The one-dimensional soft-Coulomb model of [Li–H]²⁺

Two electrons on a continuous line repel by w(r) = 1/√(r² + 0.25), in atomic units. Fixed nuclei of charges 3 and 1 at x = −2 and 2 attract each with v(x) = −3/√((x + 2)² + 0.25) − 1/√((x − 2)² + 0.25). E is the lowest singlet, and E′ the second singlet. Nuclear repulsion is not included.

Bounds, including those on v and orbital energies, are rounded outwards (lower ones down, upper ones up). Gaps come from the printed numbers.

Cutting the line at ±9 with Neumann conditions can only lower E, and v ≥ −0.519 outside. With one or two electrons out there, their repulsion dropped and the rest bounded as below, the energy is at least −4.531 − 0.519 = −5.050 or −2 × 0.519 = −1.038. So a lower bound for |x| < 9 holds on the whole line, up to −5.050.

At the nuclei, v(−2) = −6 − 1/√16.25 = −6.248 and v(2) = −3/√16.25 − 2 = −2.744. Inside the cuts, orbitals 1 to 7 have energies of at least −4.531, −2.318, −1.961, −1.438, −0.995, −0.739, −0.578. Dropping w gives E ≥ −2 × 4.531 = −9.062.

A preliminary trial state gives E ≤ −7.63. Bazley's inequality w ≥ P[P(w + c)⁻¹P]⁻¹P − c holds for any projection P and shift c > 0. If P keeps the orbital products with energy under the cutoff −7.63 + c, all others stay at or above −7.63, and a finite matrix gives the bound. For the orbitals (1,1) alone, ⟨w⟩ ≈ 1.463 would become 1/0.4833 − 0.7 ≈ 1.369 at c = 0.7. The cutoff −6.93 keeps one singlet and gives −7.693. The best trial state's main configurations in the first eight orbitals have these uncertified weights.
orbitals | energy | in that matrix's lowest state | in the best trial state (hard-wall orbitals)
(1,1) | −2 × 4.531 = −9.062 | 1.0000 | 0.9885
(1,4) | −4.531 − 1.438 = −5.969 | left out | 0.0056
(2,2) | −2 × 2.318 = −4.636 | left out | 0.0021
(1,3) | −4.531 − 1.961 = −6.492 | left out | 0.0005
(1,6) | −4.531 − 0.739 = −5.270 | left out | 0.0005
(1,7) | −4.531 − 0.578 = −5.109 | left out | 0.0003
all others | – | under 0.0005 | 0.0025

Rayleigh–Ritz with walls at ±9 gives upper bounds, and gaps are relative to w's effect, 1.42.
c | cutoff | Neumann states | lower | upper | gap | time
0.7 | −6.93 | 1 | −7.693 | −7.598 | 6.7% | 40 ms
2 | −5.63 | 4 | −7.656 | −7.614 | 3.0% | 40 ms
3 | −4.63 | 11 | −7.647 | −7.628 | 1.3% | 50 ms
5 | −2.63 | 28 | −7.6414 | −7.6337 | 0.54% | 50 ms
10 | 2.37 | 158 | −7.6391 | −7.6375 | 0.11% | 90 ms
30 | 22.37 | 694 | −7.638568 | −7.638526 | 0.0030% | 0.87 s
So −7.638568 ≤ E ≤ −7.638526. Removing one electron leaves [Li–H]³⁺ in [−4.53093, −4.53092], costing 3.107596 to 3.107648.

The same method encloses the other state.
state | bound without w (inside the cuts) | main orbitals and weight | lower | upper | minus E
second singlet | −6.849 | (1,3), 87% | −6.233250 | −6.233236 | [1.405276, 1.405332]

Moving the two nuclei gives:
distance | nuclear repulsion | that plus E | E′ − E
3 | 3w(3) = 0.9864 | [−6.82894, −6.82889] | [1.31770, 1.31777]
3.5 | 3w(3.5) = 0.8485 | [−6.86481, −6.86476] | [1.36252, 1.36259]
4 | 3w(4) = 0.7442084 | [−6.894360, −6.894317] | [1.405276, 1.405332]
4.5 | 3w(4.5) = 0.6626 | [−6.91861, −6.91843] | [1.44015, 1.44034]
5.5 | 3w(5.5) = 0.5432 | [−6.95535, −6.95516] | [1.48892, 1.48912]
The total falls at each step outwards.